Two-sided bounds on the ionization energies of H₂CPH

H₂CPH has a symmetric H₂C–P unit in the yz plane, with z pointing from C to P, and H′ turned about z by τ from the +y side. It has C–H = 1.10 Å, C–P = 1.67 Å, P–H′ = 1.44 Å, ∠HCP = 122°, ∠CPH′ = 97° and τ = 0°. Ĥ is the Coulomb Hamiltonian of 8 electrons (16 more are frozen) in 8 orbitals: 8a′² 9a′² 10a′² 2a″² of Hartree–Fock (RHF) in cc-pVDZ, and the lowest 4 of the 5 virtual combinations closest to the STO-3G space. Its rounded integrals define a finite-basis problem, not the continuum one. Energies are in eV, with totals counted from E(RHF) = −380.309 Eh. The Fock levels are 8a′ −16.51 (49% on C), 9a′ −14.12 (34% on C), 10a′ −10.70 (75% on P), 2a″ −9.76, 3a″ 5.03, 11a′ 10.93 (52% on P), 12a′ 14.80 (39% on C) and 13a′ 17.44 (46% on C). Percentages are uncertified weights of orbitals on sets of like atoms and, below, of vectors in excitations i → a of the RHF determinant (only the largest are listed).

ψ is the lowest of 924 ¹A′ states (in Cs). Bound the vertical ionization energies I₁ ≤ I₂ ≤ …, counted within each symmetry, to ²A″ and ²A′ states of H₂CPH⁺ in the same orbitals, with trial spaces of up to n + 1 holes and n particles (1h, 2h1p, …) and sharp floors under higher levels. Bounds are rounded outwards. Widths are taken from the printed bounds; other table entries, intermediate steps and diagnostics use unrounded values.

As exceptions, the intervals for I + ε and comparisons between bounds come from the printed numbers. In the tables, the Ritz value θ₁ is an upper bound, and so is rounded up.

A converged Temple bound fixes ψ's energy at −1.5289. Counted from there, Ritz values θ_j are upper bounds on I_j. Let W be the Gram matrix of their residuals, with W₁₁ = σ₁². Let β_m be level m + 1, rounded down after an untimed diagonalization and proved by a Cholesky factorization, so that I_(m+1) ≥ β_m. If θ_m < β_m, the eigenvalues of the m×m matrix θ_j δ_jk − W_jk/√((β_m − θ_j)(β_m − θ_k)) are lower bounds on I₁ to I_m (Lehmann; Temple for m = 1).

²A″ has 1148 states, beginning with 96% 2a″ hole, 90% 2a″² → 3a″, 72% 10a′² → 3a″ and 82% 9a′ 10a′ → 3a″, and β₁ = 16.66, β₂ = 18.32 and β₃ = 20.20. The bare 2a″ hole has θ = 9.759 + 1.529, and 17% of its variance is from 2h1p terms; its largest part is 7.9% 9a′ 2a″² → 3a″ 13a′. At 4h3p, θ₁ = 10.177, θ₂ = 16.670, W₁₁ = 0.6347, W₂₂ = 0.5819 and |W₁₂| = 0.1029. Temple gives I₁ ≥ 10.177 − 0.6347/(16.66 − 10.177) ≈ 10.07. For m = 2 the diagonal is 10.177 − 0.6347/8.143 = 10.10 and 16.670 − 0.5819/1.650 = 16.32, and the coupling 0.1029/√(8.143×1.650) = 0.0281, so I₁ ≥ 10.09 and I₂ ≥ 16.31.
space | size | ms | θ₁ | σ₁ | I₁ ≥ (m = 1) | I₁ ≥ (m = 2) | I₁ ≥ (m = 3) | I₂ without β₁
1h | 1 | 2 | 11.29 | 5.88 | 4.86 | – | – | –
2h1p | 29 | 4 | 10.98 | 5.27 | 6.09 | −5.68 | −36.07 | [7.88, 17.38]
3h2p | 197 | 6 | 10.20 | 1.15 | 9.98 | 4.18 | 10.02 | [10.31, 17.10]
4h3p | 574 | 26 | 10.178 | 0.797 | 10.079 | 10.099 | 10.113 | [16.49, 16.67]
5h4p | 951 | 100 | 10.1679 | 0.0921 | 10.1665 | 10.1667 | 10.1669 | [16.605, 16.664]
6h5p | 1119 | 160 | 10.1678 | 0.0486 | 10.1673 | 10.1674 | 10.1675 | [16.6598, 16.6604]
At 4h3p, m = 3 is 1.5 times as tight as Temple. At 3h2p, m = 2 is 27 times looser than Temple.

²A′ has 1204 states, beginning with 92% 10a′ hole, 86% 9a′ hole, 62% 8a′ hole and 77% 10a′ 2a″ → 3a″, and β₁ = 13.95, β₂ = 15.15 and β₃ = 15.92. The bare 10a′ hole has θ = 10.698 + 1.529, and 25% of its variance is from 2h1p terms; its largest part is 19% 10a′ 2a″² → 3a″². At 3h2p, Temple gives I₁ ≥ 10.416 − 2.090²/(13.95 − 10.416) ≈ 9.1.
space | size | ms | θ₁ | σ₁ | I₁ ≥ (m = 1) | I₁ ≥ (m = 2) | I₁ ≥ (m = 3) | I₂ without β₁ | I₃ without β₂
1h | 3 | 5 | 12.23 | 7.31 | −18.76 | – | – | ≤ 15.65 | ≤ 18.04
2h1p | 39 | 4 | 11.46 | 5.78 | −1.95 | – | – | ≤ 15.16 | ≤ 16.05
3h2p | 215 | 8 | 10.42 | 2.09 | 9.18 | 9.45 | 0.83 | [11.01, 14.04] | [12.64, 15.36]
4h3p | 602 | 30 | 10.35 | 1.12 | 10.00 | 10.08 | 10.12 | [13.30, 13.99] | [14.19, 15.18]
5h4p | 989 | 120 | 10.3275 | 0.197 | 10.3166 | 10.3193 | 10.3204 | [13.934, 13.960] | [15.03, 15.17]
6h5p | 1165 | 180 | 10.3271 | 0.0780 | 10.3253 | 10.3257 | 10.3259 | [13.9543, 13.9587] | [15.1548, 15.1601]
At 5h4p, m = 3 is 1.5 times as tight as Temple. At 3h2p, m = 3 is 7.7 times looser than Temple.

The best bounds, including those from β, compare with Koopmans' theorem (ε is the Fock level, as rounded) as follows, for the distinct tabulated levels enclosed to within 2 eV:
state | largest part | I | width/I | Koopmans' −ε | I + ε
1 ²A″ | 96% 2a″ hole | [10.1675, 10.1678] | 0.0030% | 9.76 | [0.4075, 0.4078]
1 ²A′ | 92% 10a′ hole | [10.3259, 10.3271] | 0.012% | 10.70 | [−0.3741, −0.3729]
2 ²A′ | 86% 9a′ hole | [13.9543, 13.9587] | 0.032% | 14.12 | [−0.1657, −0.1613]
3 ²A′ | 62% 8a′ hole | [15.1548, 15.1601] | 0.035% | 16.51 | [−1.3552, −1.3499]
2 ²A″ | 90% 2a″² → 3a″ | [16.66, 16.6604] | 0.0024% | – | –